Confining the equilibrium size of ¹A₁′ in two electrons on charges 1/3, 1/3, 1, 1 and 1 (trigonal bipyramid)

Two electrons move in the continuum around fixed point charges: X(1) and X(2) are the poles of a trigonal bipyramid with every edge R, and X(3), X(4) and X(5) go round its equator. In atomic units Ĥ = h₁ + h₂ + 1/r₁₂ + C/R, with h = −∇²/2 − (1/3)/r_X(1) − (1/3)/r_X(2) − 1/r_X(3) − 1/r_X(4) − 1/r_X(5). Here C/R is the centres' exact repulsion, so C is 6·(1/3)/1 + 3·1/1 + (1/9)/1.633 ≈ 5.068. The point group is D3h, with X(1) at (0, 0, 0.82)R and X(3) at (0.58, 0, 0)R and the others placed by symmetry. E(R) is the lowest level in ¹A₁′ (totally symmetric). Where is its minimum, with the shape held fixed?

Bounds are rounded outwards (lower ones down, upper ones up), C is rounded down in the bound for small R, and each chord's constant term comes from its rounded slope. Gaps and percentages come from the printed numbers, and the gaps are rounded up.

At each size, h is replaced by certified lower bounds on its levels, and 1/r₁₂ by the smaller (Q r₁₂ Q)⁻¹ on a set Q of orbital pairs. That is Bazley's lower bound on E, and it also gives a ρ below the next level. A normalized ψ of K correlated Gaussians gives the upper bound λ, with residual r = (Ĥ − λ)ψ. For a shift c that makes Ĥ + c positive, (Ĥ − E)(Ĥ − ρ)/(Ĥ + c) ≥ 0. This weighted form of Temple's inequality puts E within the gap μ(ρ + c)/(ρ − λ) of λ, for a certified μ ≥ ⟨r|(Ĥ + c)⁻¹|r⟩, rounded up far enough to cover the rounding of λ. An uncertified scan with a small basis locates the well and guides the choice of sizes. At R = 2.32, where ρ = −0.231 and c = 3.116:

K | λ | weighted gap
8 | −1.0182 | 0.00403·2.885/0.7872 ≤ 0.0148
16 | −1.01956 | 0.000743·2.885/0.78856 ≤ 0.00272
32 | −1.019823 | 9.65×10⁻⁵·2.885/0.788823 ≤ 0.000353
64 | −1.0198555 | 1.06×10⁻⁵·2.885/0.7888555 ≤ 0.0000388
128 | −1.01985898 | 1.46×10⁻⁶·2.885/0.78885898 ≤ 0.00000534

The well's lowest upper bound is U = −1.01985898, at R = 2.32. Other sizes, each with its own c, can do with fewer Gaussians where they lie well above that:

R | Bazley | ρ | K | λ | weighted gap | best lower bound L | seconds
1 | −0.4285 | 1.169 | 8 | −0.3799 | 0.00503·5.701/1.5489 ≤ 0.0186 | −0.3985 | 11
1.8 | −1.0097 | 0.003 | 16 | −0.98410 | 0.000705·3.288/0.98710 ≤ 0.00235 | −0.98645 | 13
2.18 | −1.0411 | −0.184 | 64 | −1.0181163 | 9.34×10⁻⁶·2.992/0.8341163 ≤ 0.0000336 | −1.0181499 | 43
2.28 | −1.0410 | −0.216 | 128 | −1.01974297 | 1.30×10⁻⁶·2.862/0.80374297 ≤ 0.00000463 | −1.01974760 | 150
2.306 | −1.0406 | −0.226 | 128 | −1.01984961 | 1.12×10⁻⁶·2.877/0.79384961 ≤ 0.00000406 | −1.01985367 | 150
2.32 | −1.0403 | −0.231 | 128 | −1.01985898 | 1.46×10⁻⁶·2.885/0.78885898 ≤ 0.00000534 | −1.01986432 | 140
2.328 | −1.0402 | −0.234 | 128 | −1.01985004 | 1.25×10⁻⁶·2.89/0.78585004 ≤ 0.00000460 | −1.01985464 | 140
2.352 | −1.0395 | −0.243 | 128 | −1.01976228 | 1.40×10⁻⁶·2.903/0.77676228 ≤ 0.00000524 | −1.01976752 | 150
2.45 | −1.0368 | −0.266 | 64 | −1.0185542 | 1.03×10⁻⁵·2.766/0.7525542 ≤ 0.0000379 | −1.0185921 | 44
2.8 | −1.0202 | −0.340 | 32 | −1.006704 | 0.000112·2.75/0.666704 ≤ 0.000462 | −1.007166 | 19
4 | −0.9538 | −0.537 | 8 | −0.9463 | 0.00439·2.616/0.4093 ≤ 0.0281 | −0.9538 | 8.6
5.9 | −0.9106 | −0.620 | 8 | −0.9077 | 0.00164·2.862/0.2877 ≤ 0.0164 | −0.9106 | 11
6.3 | −0.9098 | −0.623 | 32 | −0.907720 | 3.66×10⁻⁵·2.913/0.284720 ≤ 0.000375 | −0.908095 | 18
6.8 | −0.9103 | −0.623 | 8 | −0.9077 | 0.00123·2.972/0.2847 ≤ 0.0129 | −0.9103 | 8.3
7 | −0.9109 | −0.623 | 8 | −0.9085 | 0.00113·2.993/0.2855 ≤ 0.0119 | −0.9109 | 8.9
9.5 | −0.9258 | −0.618 | 8 | −0.92455 | 0.000775·3.189/0.30655 ≤ 0.00807 | −0.9258 | 12
12 | −0.9399 | −0.615 | 8 | −0.93901 | 0.000692·3.303/0.32401 ≤ 0.00706 | −0.9399 | 9.7

Scaling lengths by R turns R²Ĥ into a kinetic energy plus R times a fixed potential, so R²E is concave and lies above its chords. Between sizes a and b, R²(E − U) is therefore at least its own chord less |U|(R − a)(b − R). Give each size with L > U the reach w = R√((L − U)/|U|), rounded down. By Cauchy–Schwarz, E stays above U between two sizes whose reaches add up to more than the step between them:

R | L − U | w | w + next w, against the step
1 | 0.62135898 | 0.78 | 1.105 > 0.8
1.8 | 0.03340898 | 0.325 | 0.4142 > 0.38
2.18 | 0.00170908 | 0.0892 | 0.113 > 0.1
2.28 | 0.00011138 | 0.0238 | 0.02906 > 0.026
2.306 | 0.00000531 | 0.00526 | —
2.32 | −0.00000534 | no reach | —
2.328 | 0.00000434 | 0.0048 | 0.027 > 0.024
2.352 | 0.00009146 | 0.0222 | 0.1085 > 0.098
2.45 | 0.00126688 | 0.0863 | 0.3983 > 0.35
2.8 | 0.01269298 | 0.312 | 1.322 > 1.2
4 | 0.06605898 | 1.01 | 2.94 > 1.9
5.9 | 0.10925898 | 1.93 | 4.01 > 0.4
6.3 | 0.11176398 | 2.08 | 4.3 > 0.5
6.8 | 0.10955898 | 2.22 | 4.5 > 0.2
7 | 0.10895898 | 2.28 | 5.16 > 2.5
9.5 | 0.09405898 | 2.88 | 6.24 > 2.5
12 | 0.07995898 | 3.36 | —

For small R, uniting the centres and dropping the electrons' repulsion (1s², charge 11/3) gives E ≥ −121/9 + 5.068/R, which is at least −0.78 up to R = 0.4. Its reach there is 0.193, and 0.973 > 0.6 joins it to R = 1. Over R ≤ 12, then, E is lowest between R = 2.306 and 2.328 (±0.47%), which proves a local minimum. The chords there, rounded down to R²E ≥ 5.46557739 − 4.72193755R and 5.49303255 − 4.73377167R, keep E above −1.0198692 and −1.0198645, so that minimum is in [−1.0198692, −1.01985898]. E is at least −0.908095 at R = 6.3 and down to −0.93901 or less at 12, so a barrier separates the well from the latter size. Scaling a trial function of kinetic energy T from its own size a gives E(R) ≤ T(a/R)² + (λ − T)(a/R). That is weakest between R = 4 and 5.9, where T = 0.7817 and 0.8835, and keeps E below −0.882 all the way. So the barrier is between 0.11176398 and 0.1378692 high. The minimum is between 0.01985898 and 0.0198692 below separated centres with one 1s electron on a charge 1 and one 1s electron on another charge 1 (−1/2 − 1/2 = −1), a depth known to ±0.026%. Other ways of breaking up, or of changing shape, may lie lower. Bazley's bounds alone first exceed U at R = 1.8 and 4, going outwards.